Lattice gas on a chain with the infinite-range repulsion 243(1/3)ʳ

Each site of an infinite chain holds at most one classical particle, and every pair at distance r costs V(r) = 243(1/3)ʳ. Bound the least energy per site, E₀, over all configurations of density θ = 5/17, 5/16, 6/17, 5/13 or 7/11.

Bounds, including those on the terms of a sum, are rounded outwards (lower ones down, upper ones up). Values marked “about” are rounded to the nearest, and percentages come from the printed numbers.

Number the particles along the chain. The distance from one to its k-th successor is an integer with mean k/θ. If a potential U is convex, Jensen's inequality says that it costs least when that distance takes only the two nearest integers. Summing over k gives Hubbard's lower bound. Here V is convex, with second differences 36, 12, 4, …, so take U = V.

At θ = 5/17, k = 1 to 5 cost at least (3U(3) + 2U(4))/5 = 6.6, (U(6) + 4U(7))/5 ≥ 0.15555, (4U(10) + U(11))/5 ≥ 0.00356, (2U(13) + 3U(14))/5 ≥ 0.000091 and U(17) ≥ 0.0000018 per particle. Each further 5 in k adds 17 to the distances, and all those terms add at least 0.000000052. The sum, times θ, gives E₀ ≥ 1.9880. Particles at ⌊k/θ⌋ repeat 10010010001001000 and have just these distances, so they are a ground state, and the same series, rounded up, gives E₀ ≤ 1.9881. Allowing real distances k/θ would give about 1.7475, which is 12% below that, and keeping only k = 1 would give 1.9411, or 2.4% below. The bound has a kink in θ wherever k/θ is an integer r, so the chemical potential jumps by Σ r[V(r−1) − 2V(r) + V(r+1)], here over r = 17, 34, …, which is about 0.0000427.

At θ = 5/16, k = 1 to 5 cost at least (4U(3) + U(4))/5 = 7.8, (3U(6) + 2U(7))/5 ≥ 0.2444, (2U(9) + 3U(10))/5 ≥ 0.0074, (U(12) + 4U(13))/5 ≥ 0.00021 and U(16) ≥ 0.0000056 per particle. Each further 5 in k adds 16 to the distances, and all those terms add at least 0.00000018. The sum, times θ, gives E₀ ≥ 2.5162. Particles at ⌊k/θ⌋ repeat 1001001001001000 and have just these distances, so they are a ground state, and the same series, rounded up, gives E₀ ≤ 2.5163. Allowing real distances k/θ would give about 2.3269, which is 7.5% below that, and keeping only k = 1 would give 2.4375, or 3.1% below. The jump in chemical potential is a sum over r = 16, 32, …, which is about 0.000120.

At θ = 6/17, k = 1 to 6 cost at least (U(2) + 5U(3))/6 = 12, (U(5) + 2U(6))/3 ≥ 0.5555, (U(8) + U(9))/2 ≥ 0.0246, (2U(11) + U(12))/3 ≥ 0.0010, (5U(14) + U(15))/6 ≥ 0.000045 and U(17) ≥ 0.0000018 per particle. Each further 6 in k adds 17 to the distances, and all those terms add at least 0.000000097. The sum, times θ, gives E₀ ≥ 4.4404. Particles at ⌊k/θ⌋ repeat 10100100100100100 and have just these distances, so they are a ground state, and the same series, rounded up, gives E₀ ≤ 4.4405. Allowing real distances k/θ would give about 3.9923, which is 10% below that, and keeping only k = 1 would give 4.2352, or 4.6% below. The jump in chemical potential is a sum over r = 17, 34, …, which is about 0.0000427.

At θ = 5/13, k = 1 to 5 cost at least (2U(2) + 3U(3))/5 = 16.2, (4U(5) + U(6))/5 ≥ 0.8666, (U(7) + 4U(8))/5 ≥ 0.0518, (3U(10) + 2U(11))/5 ≥ 0.0030 and U(13) ≥ 0.00015 per particle. Each further 5 in k adds 13 to the distances, and all those terms add at least 0.000010. The sum, times θ, gives E₀ ≥ 6.5852. Particles at ⌊k/θ⌋ repeat 1010010100100 and have just these distances, so they are a ground state, and the same series, rounded up, gives E₀ ≤ 6.5853. Allowing real distances k/θ would give about 5.6993, which is 13% below that, and keeping only k = 1 would give 6.2307, or 5.4% below. The jump in chemical potential is a sum over r = 13, 26, …, which is about 0.00264.

At θ = 7/11, k = 1 to 7 cost at least (3U(1) + 4U(2))/7 ≥ 50.1428, (6U(3) + U(4))/7 ≥ 8.1428, (2U(4) + 5U(5))/7 ≥ 1.5714, (5U(6) + 2U(7))/7 ≥ 0.2698, (U(7) + 6U(8))/7 ≥ 0.0476, (4U(9) + 3U(10))/7 ≥ 0.0088 and U(11) ≥ 0.0013 per particle. Each further 7 in k adds 11 to the distances, and all those terms add at least 0.00033. The sum, times θ, gives E₀ ≥ 38.299. Particles at ⌊k/θ⌋ repeat 11011011010 and have just these distances, so they are a ground state, and the same series, rounded up, gives E₀ ≤ 38.300. Allowing real distances k/θ would give about 33.469, which is 13% below that, and keeping only k = 1 would give 31.909, or 17% below. The jump in chemical potential is a sum over r = 11, 22, …, which is about 0.0201.